The equation of state of the t–J model on a chain with four-rings and four sites per cell

Spin-½ electrons move on an infinite one-dimensional lattice with sites A, B, C and D in each cell, and the operators c are projected so that no site is doubly occupied. Each cell's bonds, with the far end's cell offset in brackets, are of three types:
  α: A–B, A–C
  β: B–D, C–D
  γ: C–D(1), D–B(1)
Coordination numbers are 2 for A, 3 for B and C, and 4 for D.

  H = Σ_bonds [−t T_ij + J(S_i·S_j − (1/4) n_i n_j)],

with T_ij = Σ_σ (c†_iσ c_jσ + h.c.), n_i = n_i↑ + n_i↓ and S_i the spin at i. Here t = 1 and J = 2. Let e(n) be the ground-state energy per site at n electrons per site. What do bounds on it prove about the chemical potential, the charge gap at n = 3/4 and phase separation?

Bounds are rounded outwards (lower ones down, upper ones up), the lines' intercepts down and trial values Φ up. Percentages come from the printed numbers.

Lower bounds come from Anderson's argument. In a symmetry-averaged state equivalent terms have equal means, so one cell of H − μ Σ n_i has the same mean as any cluster operator h with the same total coefficient for each type of term. That mean is at least the lowest level of h over all particle numbers. The equivalent sites are B ~ C. The coefficients are optimized on the sites A0 B0 C0 D0 D1, and then on C0 A1 B1 C1 D1 A2 B2 C2 D2 B3, there with T_ij and S_i·S_j allowed on further pairs, in 5 s a point. Sites are named by position, so B1 is site B of cell 1. Upper bounds are from matrix-product states of bond dimension up to 56. The gap between the two is given relative to the energy that the upper bound gains over uncorrelated sites, filled at random.

At n = 3/4, with sites numbered from 1 as listed, the coefficients on five sites, at μ = −1.17, round to
  h = −0.92 T_12 − 1.08 T_13 − 1.04 T_24 − 0.96 T_34 − 2 T_35 + 0.58 S_1·S_2 + 3.42 S_1·S_3 + 0.51 S_2·S_4 + 3.49 S_3·S_4 + 4 S_3·S_5 − 0.28 n_1 n_2 − 0.72 n_1 n_3 − 0.26 n_2 n_4 − 0.74 n_3 n_4 − n_3 n_5 + 1.17 n_1 − 0.37 n_2 + 2.71 n_3 + 0.47 n_4 + 0.7 n_5.
With 0, 1, 2, … electrons the lowest levels are about 0.00, −1.61, −3.11, −3.367, −3.367, −3.363. The proved minimum gives e ≥ [−3.3669 − 1.17 × 3]/4 ≥ −1.720. A separate certificate, not shown, has less rounded coefficients, and its own minimum over all particle numbers gives −1.719.

The table's other lower bounds, including all those on 10 sites, come from separate certificates that are not shown. Unless stated otherwise, what follows uses the better lower bound in each row. Each certificate holds at every density, as a line of slope μ below e(n).
n | lower bound, 5 sites | lower bound, 10 sites | upper bound | uncorrelated sites | gap | the better bound's line
1/8 | −0.396 | −0.395 | −0.384 | −0.012 | 3.0% | −0.004 − 3.133n
1/4 | −0.787 | −0.745 | −0.712 | −0.047 | 5.0% | −0.194 − 2.207n
3/8 | −1.172 | −0.993 | −0.957 | −0.105 | 4.2% | −0.342 − 1.736n
1/2 | −1.383 | −1.200 | −1.166 | −0.188 | 3.5% | −0.406 − 1.589n
5/8 | −1.568 | −1.387 | −1.344 | −0.293 | 4.1% | −0.498 − 1.423n
3/4 | −1.719 | −1.563 | −1.525 | −0.422 | 3.4% | −0.514 − 1.399n
7/8 | −1.863 | −1.737 | −1.707 | −0.574 | 2.6% | −0.517 − 1.395n
Exactly, e(0) = 0.

Since e is convex, its slopes on either side of n lie between those of any chords to a lower and a higher density. The best chords give:
  n = 1/8: μ ≥ (−0.395 − 0)/0.125 ≥ −3.16 and μ ≤ (−0.712 + 0.395)/0.125 ≤ −2.53
  n = 1/4: μ ≥ (−0.745 + 0.384)/0.125 ≥ −2.89 and μ ≤ (−0.957 + 0.745)/0.125 ≤ −1.69
  n = 3/8: μ ≥ (−0.993 + 0.712)/0.125 ≥ −2.25 and μ ≤ (−1.707 + 0.993)/0.5 ≤ −1.42
  n = 1/2: μ ≥ (−1.200 + 0.957)/0.125 ≥ −1.95 and μ ≤ (−1.707 + 1.200)/0.375 ≤ −1.35
  n = 5/8: μ ≥ (−1.387 + 0.957)/0.25 ≥ −1.72 and μ ≤ (−1.707 + 1.387)/0.25 ≤ −1.28
  n = 3/4: μ ≥ (−1.563 + 1.166)/0.25 ≥ −1.59 and μ ≤ (−1.707 + 1.563)/0.125 ≤ −1.15
  n = 7/8: μ ≥ (−1.737 + 1.166)/0.375 ≥ −1.53
The charge gap at n = 3/4, the jump of the slope, is at most −1.15 + 1.59 = 0.44. Chords cannot show that it is positive.

If two densities coexist, e is linear between them. That rules out these pairs, and any that enclose them:
  0 and 1/4: mixed with weights 1/2 and 1/2, they have energy at least −0.373, but e(1/8) ≤ −0.384;
  1/8 and 3/8: mixed with weights 1/2 and 1/2, they have energy at least −0.694, but e(1/4) ≤ −0.712;
  1/4 and 3/4: mixed with weights 1/2 and 1/2, they have energy at least −1.154, but e(1/2) ≤ −1.166.

At a given μ the density minimizes e − μn. A line a + sn and a trial value Φ of e − μn then require a + (s − μ)n ≤ Φ.
  At μ = −2.8 the state with n = 1/8 reaches −0.034, so n ≥ (−0.034 + 0.004)/(−3.133 + 2.8) ≥ 0.09 and n ≤ (−0.034 + 0.194)/(−2.207 + 2.8) ≤ 0.27.
  At μ = −2.4 the state with n = 1/4 reaches −0.112, so n ≥ (−0.112 + 0.004)/(−3.133 + 2.4) ≥ 0.14 and n ≤ (−0.112 + 0.342)/(−1.736 + 2.4) ≤ 0.35.
  At μ = −2.1 the state with n = 1/4 reaches −0.187, so n ≥ (−0.187 + 0.004)/(−3.133 + 2.1) ≥ 0.17 and n ≤ (−0.187 + 0.342)/(−1.736 + 2.1) ≤ 0.43.
  At μ = −1.7 the state with n = 3/8 reaches −0.319, so n ≥ (−0.319 + 0.194)/(−2.207 + 1.7) ≥ 0.24 and n ≤ (−0.319 + 0.498)/(−1.423 + 1.7) ≤ 0.65.